A ladder of bounds on the lowest ¹A₁, ³A₁ and ³B₂ levels of BeH₃⁵⁺ (triangle with a tail, R = 1.25 bohr)

Two electrons move in the continuum around fixed nuclei: H(1), H(2) and Be form an equilateral triangle of side R, and H(3) is a distance R beyond Be, on the line from the triangle's centre, where R = 1.25. In atomic units Ĥ = h₁ + h₂ + 1/r₁₂, with h = −∇²/2 − 1/r_H(1) − 1/r_H(2) − 4/r_Be − 1/r_H(3). Energies omit the nuclear repulsion, 1/1.25 + 3·4/1.25 + 2·1/2.415 ≈ 11.228. The point group is C2v, with H(1) at (0, 0.63, −0.95), H(2) at (0, −0.63, −0.95), Be at (0, 0, 0.13) and H(3) at (0, 0, 1.38). In each of the sectors ¹A₁ (totally symmetric), ³A₁ and ³B₂ (transforming like y), the levels are E₀ ≤ E₁ ≤ …, with each multiplet counted once. Enclose E₀.

Bounds are rounded outwards (lower ones and ρ down, upper ones up). Percentage gaps come from the printed numbers.

The simplest bound unites the centres. With the hydrogen-like g_A = −∇²/2 − 7/r_A, h = (1/7)g_H(1) + (1/7)g_H(2) + (4/7)g_Be + (1/7)g_H(3), so dropping the repulsion and filling each g's shells gives at least −49 for singlets (1s²) and −30.625 for triplets (1s 2s). The states of h below −1.17 are counted by the eigenvalues above 1 of its Birman–Schwinger kernel. Expanding that in 2024 Sturmians, with a bound on the rest, shows that eigenvalue number 31 is at most 0.945, so there are only 30: 13×a₁ + 7×b₂ + 7×b₁ + 3×a₂. Gaussian orbitals |i⟩ approximate those, and 3×b₂ + 6×a₁ + 3×b₁ + a₂ more allow for correlation. Bounds on their residuals prove h ≥ Σ eᵢ|i⟩⟨i| − 1.17(1 − P), where P projects on all 43. These are the main ones used below, with their radius about the centre of charge, their mean inverse distance from each kind of centre (which shows where they sit) and their e:

orbital | √⟨r²⟩ | ⟨1/r_H(1)⟩ | ⟨1/r_Be⟩ | ⟨1/r_H(3)⟩ | e
1a₁ | 0.451 | 0.81 | 4.00 | 0.80 | −10.405
2a₁ | 1.15 | 1.21 | 1.10 | 0.62 | −4.813
1b₂ | 1.17 | 0.89 | 1.10 | 0.61 | −4.192
3a₁ | 1.40 | 0.57 | 1.15 | 1.27 | −4.141
2b₂ | 1.7 | 0.86 | 0.74 | 0.60 | −2.772
4a₁ | 1.7 | 0.68 | 0.74 | 0.75 | −2.755
5a₁ | 2.2 | 0.65 | 0.69 | 0.52 | −2.398
3b₂ | 2.4 | 0.48 | 0.61 | 0.46 | −2.143
4b₂ | 2.6 | 0.51 | 0.47 | 0.51 | −1.647

¹A₁ has 19·20/2 (a₁⊗a₁) + 10·11/2 (b₂⊗b₂) + 10·11/2 (b₁⊗b₁) + 4·5/2 (a₂⊗a₂) = 310 configurations. ³A₁ has 19·18/2 (a₁⊗a₁) + 10·9/2 (b₂⊗b₂) + 10·9/2 (b₁⊗b₁) + 4·3/2 (a₂⊗a₂) = 267 configurations. ³B₂ has 19·10 (a₁⊗b₂) + 10·4 (b₁⊗a₂) = 230 configurations. Without repulsion a configuration has its bare energy, the sum of its e. A state with an electron outside P is only known to lie above −10.405 − 1.17 = −11.575, a ceiling on every bound from these orbitals. Bazley's projection restores part of the repulsion: by Cauchy–Schwarz, 1/r₁₂ is at least the operator that is (Q r₁₂ Q)⁻¹ on a set Q of configurations and 0 elsewhere, so that replacement lowers every level.

Alone in Q, a configuration is lifted by 1/⟨r₁₂⟩, which is less than its true ⟨1/r₁₂⟩, while the others stay at their bare energies. The lowest few are:

sector | configuration | bare | ⟨r₁₂⟩ | bare + 1/⟨r₁₂⟩ | ⟨1/r₁₂⟩
¹A₁ | (1a₁)² | −10.405 − 10.405 = −20.810 | 0.5477 | −18.98 | 2.50
¹A₁ | 1a₁ 2a₁ | −10.405 − 4.813 = −15.218 | 1.155 | −14.35 | 1.13
¹A₁ | 1a₁ 3a₁ | −10.405 − 4.141 = −14.546 | 1.295 | −13.77 | 1.08
¹A₁ | 1a₁ 4a₁ | −10.405 − 2.755 = −13.160 | 1.649 | −12.55 | 0.732
³A₁ | 1a₁ 2a₁ | −10.405 − 4.813 = −15.218 | 1.230 | −14.40 | 0.949
³A₁ | 1a₁ 3a₁ | −10.405 − 4.141 = −14.546 | 1.333 | −13.80 | 0.871
³A₁ | 1a₁ 4a₁ | −10.405 − 2.755 = −13.160 | 1.654 | −12.56 | 0.699
³A₁ | 1a₁ 5a₁ | −10.405 − 2.398 = −12.803 | 2.115 | −12.33 | 0.617
³B₂ | 1a₁ 1b₂ | −10.405 − 4.192 = −14.597 | 1.206 | −13.77 | 0.983
³B₂ | 1a₁ 2b₂ | −10.405 − 2.772 = −13.177 | 1.631 | −12.56 | 0.717
³B₂ | 1a₁ 3b₂ | −10.405 − 2.143 = −12.548 | 2.298 | −12.11 | 0.560
³B₂ | 1a₁ 4b₂ | −10.405 − 1.647 = −12.052 | 2.464 | −11.65 | 0.465

With Q made of all configurations of the lowest orbitals (36 s in all), each sector's first two levels are bounded as follows:

orbitals | size of Q in ¹A₁ | E₀ ≥ | E₁ ≥ | size of Q in ³A₁ | E₀ ≥ | E₁ ≥ | size of Q in ³B₂ | E₀ ≥ | E₁ ≥
1 | 1 | −18.985 | −15.218 | 0 | −15.218 | −14.546 | 0 | −14.597 | −13.177
2 | 3 | −18.967 | −14.546 | 1 | −14.546 | −14.406 | 0 | −14.597 | −13.177
3 | 4 | −18.964 | −14.546 | 1 | −14.546 | −14.406 | 2 | −13.767 | −13.177
4 | 7 | −18.912 | −14.336 | 3 | −14.398 | −13.790 | 3 | −13.761 | −13.177
6 | 10 | −18.909 | −14.334 | 4 | −14.397 | −13.790 | 6 | −13.757 | −12.556
9 | 21 | −18.899 | −14.290 | 12 | −14.368 | −13.787 | 10 | −13.755 | −12.555
13 | 34 | −18.895 | −14.289 | 21 | −14.367 | −13.786 | 21 | −13.727 | −12.554
30 | 153 | −18.868 | −14.275 | 123 | −14.357 | −13.756 | 112 | −13.718 | −12.535
36 | 216 | −18.859 | −14.264 | 180 | −14.353 | −13.752 | 162 | −13.714 | −12.510
43 | 310 | −18.663 | −14.206 | 267 | −14.319 | −13.715 | 230 | −13.675 | −12.504

For a normalized ψ of K symmetrized correlated Gaussians, λ = ⟨Ĥ⟩ is an upper bound and r = (Ĥ − λ)ψ is the residual. If λ < ρ ≤ E₁, then (Ĥ − E₀)(Ĥ − ρ) ≥ 0, which gives Temple's E₀ ≥ λ − ‖r‖²/(ρ − λ). Even with half its kinetic energy, h is certified to stay above −19.8. So with T the electrons' kinetic energy and any s > 0, Ĥ + c ≥ (T + s)/2 for c = 39.6 + s/2. Dividing the product by Ĥ + c discounts the residual's short wavelengths, and gives the weighted bound E₀ ≥ λ − μ(ρ + c)/(ρ − λ) for a certified μ ≥ 2⟨r|(T + s)⁻¹|r⟩. Both norms are rounded up far enough to cover the rounding of λ.

¹A₁ has ρ = −14.206, s = 10 and c = 44.6:

K | λ | ‖r‖² | μ | Temple's bound | weighted bound | seconds
2 | −18.122 | 119 | 0.715 | −48.6 | −23.672 | 0.08
4 | −18.382 | 74.9 | 0.182 | −36.4 | −19.707 | 0.2
8 | −18.448 | 42.0 | 0.0443 | −28.35 | −18.766 | 0.3
16 | −18.4650 | 18.4 | 0.00634 | −22.79 | −18.5103 | 0.7
32 | −18.46748 | 8.04 | 0.000896 | −20.36 | −18.47388 | 2.0
64 | −18.467816 | 2.85 | 7.82×10⁻⁵ | −19.137 | −18.468374 | 4.8
128 | −18.4678446 | 1.22 | 5.85×10⁻⁶ | −18.755 | −18.4678864 | 15

In the last row ρ − λ = 4.2618446, so the weighted bound subtracts 5.85×10⁻⁶·30.394/4.2618446 ≤ 0.0000418.

³A₁ has ρ = −13.715, s = 10 and c = 44.6:

K | λ | ‖r‖² | μ | Temple's bound | weighted bound | seconds
4 | −14.114 | 55.4 | 0.187 | −153.0 | −28.589 | 0.1
8 | −14.247 | 41.8 | 0.0978 | −92.9 | −19.925 | 0.3
16 | −14.292 | 22.4 | 0.0275 | −53.2 | −15.764 | 0.7
32 | −14.304 | 11.2 | 0.00440 | −33.4 | −14.535 | 2.0
64 | −14.3062 | 4.23 | 0.000507 | −21.47 | −14.3327 | 5.7
128 | −14.30643 | 1.83 | 5.29×10⁻⁵ | −17.41 | −14.30920 | 19
256 | −14.306450 | 0.919 | 9.36×10⁻⁶ | −15.87 | −14.306939 | 56

In the last row ρ − λ = 0.591450, so the weighted bound subtracts 9.36×10⁻⁶·30.885/0.591450 ≤ 0.000489.

³B₂ has ρ = −12.504, s = 10 and c = 44.6:

K | λ | ‖r‖² | μ | Temple's bound | weighted bound | seconds
4 | −13.533 | 51.3 | 0.177 | −63.4 | −19.054 | 0.08
8 | −13.626 | 28.7 | 0.0544 | −39.3 | −15.183 | 0.2
16 | −13.654 | 16.7 | 0.0143 | −28.2 | −14.054 | 0.5
32 | −13.6605 | 7.73 | 0.00214 | −20.35 | −13.7199 | 1.2
64 | −13.66144 | 3.52 | 0.000332 | −16.71 | −13.67065 | 4.0
128 | −13.66156 | 1.97 | 5.32×10⁻⁵ | −15.37 | −13.66304 | 15
256 | −13.661581 | 0.913 | 1.01×10⁻⁵ | −14.451 | −13.661862 | 55

In the last row ρ − λ = 1.157581, so the weighted bound subtracts 1.01×10⁻⁵·32.096/1.157581 ≤ 0.000281.

Here are the lower bounds together. In brackets is each one's gap to the best upper bound, relative to the ionization energy (the ion's ground energy, from a separate trial function, less this level's upper bound: −10.404 + 18.467 = 8.063 for ¹A₁, −10.404 + 14.306 = 3.902 for ³A₁, −10.404 + 13.661 = 3.257 for ³B₂).

method | ¹A₁ | ³A₁ | ³B₂
united centres | −49 (379%) | −30.625 (418%) | −30.625 (521%)
bare | −20.810 (29%) | −15.218 (23%) | −14.597 (29%)
Bazley, one configuration | −18.985 (6.4%) | −14.546 (6.1%) | −13.768 (3.3%)
Bazley, 43 orbitals | −18.663 (2.4%) | −14.319 (0.32%) | −13.675 (0.41%)
Temple | −18.755 (3.6%) | −15.87 (40%) | −14.451 (24%)
weighted | −18.4678864 (0.00052%) | −14.306939 (0.013%) | −13.661862 (0.0086%)
E₀ ∈ | [−18.4678864, −18.4678446] | [−14.306939, −14.306450] | [−13.661862, −13.661581]

³A₁ − ¹A₁ is in [4.1609056, 4.1614364], and the first row whose bound on ³A₁ proves that order is "bare". ³B₂ − ¹A₁ is in [4.8059826, 4.8063054], and the first row whose bound on ³B₂ proves that order is "bare". Adding at least 11.228 for the centres puts ¹A₁ above −7.240, at least 6.357 above separated ground-state Be²⁺ + H⁺ + H⁺ + H⁺ (at most −(4 − 5/16)² ≤ −13.597, by a screened 1s² trial function). Adding at least 11.228 for the centres puts ³A₁ above −3.079, at least 5.421 above separated ground-state Be³⁺ + H + H⁺ + H⁺ (−8 − 1/2 = −8.5). The lowest triplet is ³A₁, as the same methods give ³B₂ ≥ −13.661862, ³B₁ ≥ −13.451 and ³A₂ ≥ −12.130. The last trial functions have these means, which are not bounds (Σ runs over the electrons, and equivalent centres are averaged):

state | kinetic energy | r₁₂ | 1/r₁₂ | Σ1/r_H(1) | Σ1/r_Be | Σ1/r_H(3)
¹A₁ | 13.630 | 0.620 | 2.186 | 1.620 | 7.363 | 1.591
³A₁ | 10.145 | 1.33 | 0.871 | 2.030 | 4.975 | 1.364
³B₂ | 9.949 | 1.33 | 0.884 | 1.703 | 4.930 | 1.367